Ground-state bootstrap of a loop of four Josephson junctions

Superconducting islands 1, 2 and 3 and the ground, 0, are joined by the junctions 1–0, 1–3, 2–0 and 2–3 (area 2, flux phase π). A junction of the default area, 1, has capacitance C and Josephson energy 0.5, in units of e²/2C. H = 4nᵀc⁻¹n + V, where c is the capacitance matrix in units of C, nⱼ = −i ∂/∂φⱼ counts Cooper pairs, with no cut-off, and
  V = −0.5 cos φ₁ − 0.5 cos φ₂ − 0.5 cos(φ₁ − φ₃) + cos(φ₂ − φ₃).
Bound the ground energy E₀ on both sides.

Bounds, including derived ones, are rounded outwards (lower ones down, upper ones up). Gaps and growth factors come from the printed numbers.

Here c = [2, 0, −1; 0, 3, −2; −1, −2, 3], so the charging energy is (20n₁² + 16n₁n₂ + 24n₁n₃ + 20n₂² + 32n₂n₃ + 24n₃²)/7. The ground state is invariant under (φ₁, φ₂, φ₃) → (−φ₁, −φ₂, −φ₃). For an angle θ, write i[H, θ] = 2κm with [θ, m] = i, and V′ = i[m, V]. The stationarity of m sin tθ is the recursion 2κt⟨m cos tθ m⟩ = ⟨V′ sin tθ⟩ − ½κt³⟨cos tθ⟩. For instance, at t = 1:
  θ = φ₁: κ = 20/7, m = n₁ + 0.4n₂ + 0.6n₃, V′ = 0.5 sin φ₁ + 0.2 sin φ₂ + 0.2 sin(φ₁ − φ₃) + 0.2 sin(φ₂ − φ₃)
    ⟨m cos θ m⟩ = (35 − 200⟨cos φ₁⟩ + 14⟨cos φ₃⟩ − 35⟨cos 2φ₁⟩ − 14⟨cos(φ₁ + φ₂)⟩ + 14⟨cos(φ₁ − φ₂)⟩ − 14⟨cos(2φ₁ − φ₃)⟩ − 14⟨cos(φ₁ + φ₂ − φ₃)⟩ + 14⟨cos(φ₁ − φ₂ + φ₃)⟩)/800
  θ = φ₁ − φ₃: κ = 20/7, m = 0.4n₁ − 0.4n₂ − 0.6n₃, V′ = 0.2 sin φ₁ − 0.2 sin φ₂ + 0.5 sin(φ₁ − φ₃) − 0.2 sin(φ₂ − φ₃)
    ⟨m cos θ m⟩ = (35 + 14⟨cos φ₃⟩ − 200⟨cos(φ₁ − φ₃)⟩ − 14⟨cos(φ₁ − φ₂)⟩ − 14⟨cos(2φ₁ − φ₃)⟩ + 14⟨cos(φ₁ + φ₂ − φ₃)⟩ − 14⟨cos(φ₁ − φ₂ − φ₃)⟩ − 35⟨cos(2φ₁ − 2φ₃)⟩ + 14⟨cos(φ₁ + φ₂ − 2φ₃)⟩)/800

For a real periodic F, H is the local energy ε = (H exp F)/exp F plus a positive form in the operators ∂ⱼ − ∂ⱼF. Take
  F = 0.16 cos φ₁ + 0.16 cos φ₂ + 0.16 cos(φ₁ − φ₃) − 0.35 cos(φ₂ − φ₃)
  ∂₁F = −0.16 sin φ₁ − 0.16 sin(φ₁ − φ₃)
  ∂₂F = −0.16 sin φ₂ + 0.35 sin(φ₂ − φ₃)
  ∂₃F = 0.16 sin(φ₁ − φ₃) − 0.35 sin(φ₂ − φ₃)
  ε = (−7515 − 1500 cos φ₁ − 1500 cos φ₂ + 96 cos φ₃ + 1280 cos 2φ₁ + 1024 cos(φ₁ + φ₂) − 1500 cos(φ₁ − φ₃) + 96 cos(φ₁ − φ₂) + 1280 cos 2φ₂ + 14000 cos(φ₂ − φ₃) + 1024 cos(2φ₁ − φ₃) + 96 cos(φ₁ + φ₂ − φ₃) − 1120 cos(φ₁ − φ₂ + φ₃) + 1024 cos(φ₁ − φ₂ − φ₃) − 1120 cos(2φ₂ − φ₃) + 1280 cos(2φ₁ − 2φ₃) − 1120 cos(φ₁ + φ₂ − 2φ₃) + 3675 cos(2φ₂ − 2φ₃))/35000
A sum of squares proves ε ≥ −0.61, so E₀ ≥ −0.61.

At level L, an operator O combines products of up to L of V's exponentials, and of up to L − 1 with one nⱼ. Every state has ⟨O†O⟩ ≥ 0, and the ground state is stationary and has ⟨O†[H, O]⟩ ≥ 0 too. The least and greatest ⟨H⟩ that they allow bound E₀, by exactly checked semidefinite duals. The gap is from the lower bound to the best trial energy, relative to the energy gained from V, −E₀ ≈ 0.377.

L | operators | lower, from ⟨O†O⟩ alone | lower | upper | gap | seconds
1 | 12 | −0.567 | −0.442 | none | 0.17 | 0.1
2 | 62 | −0.3854 | −0.37746 | 1.065 | 0.0013 | 6

Trial states give E₀ ≤ −0.087 (a product state) and E₀ ≤ −0.37696 (all |nⱼ| ≤ 9). The bootstrap's upper bound can't pass about 0.34, the ground energy with n shifted by (1/3, 0, 1/3), whose commutators are the same. With constraints left out at level 2:

restriction | lower | distance from the best trial energy grows by
no exponential multiplies an nⱼ | −0.3868 | ×20
⟨O†[H, O]⟩ ≥ 0 only at level 1, stationarity kept | −0.3845 | ×15
no new operator uses φ₁ | −0.3813 | ×8.7
no new operator uses φ₁ − φ₃ | −0.3813 | ×8.7
no new operator uses φ₂ | −0.3813 | ×8.7

The constraints bound other means too. The last two columns are uncertified.

mean of | certified at level 2, with ⟨H⟩ ≤ the trial energy | an optimum of ⟨O†O⟩ ≥ 0 at level 1 | product state
cos φ₁ | [0.1467, 0.1541] | 0.23 | 0.17
cos(φ₁ − φ₃) | [0.1467, 0.1541] | 0.23 | −0.0047
cos φ₂ | [0.1467, 0.1541] | 0.23 | 0.18
cos(φ₂ − φ₃) | [−0.471, −0.451] | −0.55 | −0.0051
n₁² | [0.0239, 0.0260] | 0.035 | 0.014
n₁n₂ | [−0.00027, 0.00027] | 0 within 10⁻⁴ | 0 within 10⁻⁴
n₃² | [0.126, 0.137] | 0.12 | 0.00040

O = 0.1 sin φ₁ − 0.1 sin φ₂ − 0.1 sin(φ₁ − φ₃) − sin(φ₂ − φ₃) has zero mean, ⟨O[H, O]⟩ ≤ 0.96 and ⟨O²⟩ ≥ 0.475, so E₁ − E₀ ≤ 2.022 (diagonalization gives 1.858). With a flux phase of 0 on junction 2–3 instead, level 2 and a trial state put E₀ in [−0.4041, −0.4029], lower by at least 0.0254. Second-order perturbation theory gives −0.4229, which is provably too low.